Quantum free energy of scalar vibrations on the bilayer square lattice with two types of bond at T = 1/2

The infinite bilayer square lattice has sites A and B in each cell (r₁,r₂). With a bare letter meaning cell 0, the bonds of type 1 are the translates of A–A(1,0), A–A(0,1), B–B(1,0) and B–B(0,1); those of type 2 are the translates of A–B. Each site has one displacement u, with mass 2 on A and 1 on B and a pinning energy (1/2)u². Bonds have energy ½κ(u − u′)², with κ = 2 on type 1 and 1 on type 2. With ħ and Boltzmann's constant 1, bound W, the excess of the quantum over the classical free energy per mode.

Bounds are rounded outwards (lower ones down, upper ones up), and the gaps between them come from the printed numbers.

W is the mean of g = T ln(sinh y/y), y = √x, over the eigenvalues x = ω² of D, the matrix of force constants with each row divided by the mass of its site. As a sum of T ln(1 + x/ν²) over Matsubara frequencies ν, g(x) has derivatives of alternating sign. The absolute entries of D map the site weights (1, 2) to (10, 37), at most 37/2 times as much, so x ≤ 37/2, and pinning gives x ≥ 1/2.

Site A has four springs of 2 to mass 2 and one spring of 1 to mass 1, so Dᵢᵢ = 5 and (D²)ᵢᵢ = 5² + 4×1 + 1/2 = 59/2.
Site B has four springs of 2 to mass 1 and one spring of 1 to mass 2, so Dᵢᵢ = 10 and (D²)ᵢᵢ = 10² + 4×4 + 1/2 = 233/2.

For k = 0, 1, …, the moments mₖ = ⟨xᵏ⟩ begin 1, 15/2, 73, 3375/4, 43687/4, 1219125/8, 8948797/4, 544526445/16. The means of (37/2 − x)xᵏ begin 11, 263/4, 2027/4, 37501/8, 198647/4, 9312437/16. Those of (x − 1/2)xᵏ begin 7, 277/4, 3229/4, 83999/8, 587719/4, 34576063/16, and with both factors 241/4, 3791/8, 17737/4, 757087/16.

A Gauss, Radau or Lobatto rule replaces the spectrum by a few weighted nodes with the same moments up to order K, fixing none, one or both ends of x's range as nodes. The others are the roots of a polynomial that is orthogonal under the weight which vanishes at those ends. The rule integrates a Hermite interpolant of g, whose remainder has one sign, so rules with a node at 1/2 give lower bounds and the others upper bounds.
K = 1: Lobatto gives (11/18) g(1/2) + (7/18) g(37/2) ≈ 0.02505 + 0.41785, so W ≥ 0.442.
   Gauss gives g(15/2), so W ≤ 0.517.
K = 2: Radau gives (67/263) g(1/2) + (196/263) g(277/28) ≈ 0.0104 + 0.4860, so W ≥ 0.4964.
   Radau gives (484/551) g(263/44) + (67/551) g(37/2) ≈ 0.3734 + 0.1307, so W ≤ 0.5041.
K = 3: Lobatto gives 0.15664 g(1/2) + 0.7692087 g(3791/482) + 0.074148 g(37/2) ≈ 0.006421 + 0.414006 + 0.079670, so W ≥ 0.5000.
   Gauss, from the roots of 134x² − 2370x + 7993, gives 0.6559 g(4.536) + 0.344076 g(13.1508) ≈ 0.21854 + 0.28288, so W ≤ 0.5015.
K = 4: Radau, from the roots of 9122x² − 187702x + 804947, gives 0.08844 g(1/2) + 0.684884 g(6.09208) + 0.2266805 g(14.48476) ≈ 0.003625 + 0.295995 + 0.201258, so W ≥ 0.50087.
   Radau, from the roots of 13346x² − 194614x + 548435, gives 0.516273 g(3.81741) + 0.4421056 g(10.76479) + 0.04162179 g(37/2) ≈ 0.147291 + 0.309092 + 0.044721, so W ≤ 0.50111.
K = 5: Lobatto, from the roots of 259694x² − 4569146x + 16824165, gives 0.06179 g(1/2) + 0.60457 g(5.2467) + 0.304796 g(12.3476) + 0.028843 g(37/2) ≈ 0.002533 + 0.229230 + 0.238221 + 0.030991, so W ≥ 0.500975.
   Gauss, from the roots of 15772x³ − 426630x² + 3220208x − 6315195, gives 0.357280 g(3.06404) + 0.5009875 g(8.366533) + 0.141732 g(15.6193) ≈ 0.083387 + 0.284098 + 0.133537, so W ≤ 0.501022.
K = 6: Radau, from the roots of 1832296x³ − 55763130x² + 501677234x − 1280748675, gives 0.041086 g(1/2) + 0.4821996 g(4.373446) + 0.3716244 g(9.874650) + 0.1050900 g(16.18538) ≈ 0.0016843 + 0.1555042 + 0.2420012 + 0.1018104, so W ≥ 0.501000.
   Radau, from the roots of 541480x³ − 12832806x² + 84101174x − 142262085, gives 0.270115 g(2.62960) + 0.5133897 g(7.207280) + 0.197440 g(13.8626) + 0.0190557 g(37/2) ≈ 0.0547280 + 0.2565091 + 0.1692972 + 0.0204748, so W ≤ 0.501010.

Gaps are relative to the last row's midpoint, W ≈ 0.501.
K | W ≥ | W ≤ | gap/W
6 | 0.5010000 | 0.5010092 | 0.0018%
7 | 0.5010035 | 0.5010056 | 0.00042%
8 | 0.50100454 | 0.50100495 | 8.2×10⁻⁵%
These rules and 20 exact moments took 0.04 s. The Wigner–Kirkwood series begins 5/8 − 73/360 + 25/168 − 6241/43200 ≈ 0.4266. Over a range of T, K = 8 gives:
T | W ≥ | W ≤
2 | 0.153218 | 0.153219
1 | 0.290918 | 0.290919
1/2 | 0.501004 | 0.501005
1/4 | 0.738614 | 0.738660
1/8 | 0.94048 | 0.94080

The derivatives of √x and ln x alternate too, so the K = 8 rules put the zero-point energy per mode at 1.31525 ≤ ⟨ω⟩/2 ≤ 1.31606. Applied to T ln(2 sinh y), which includes the classical T ln(ω/T), they give the whole free energy per mode, 1.3068 ≤ f ≤ 1.3090.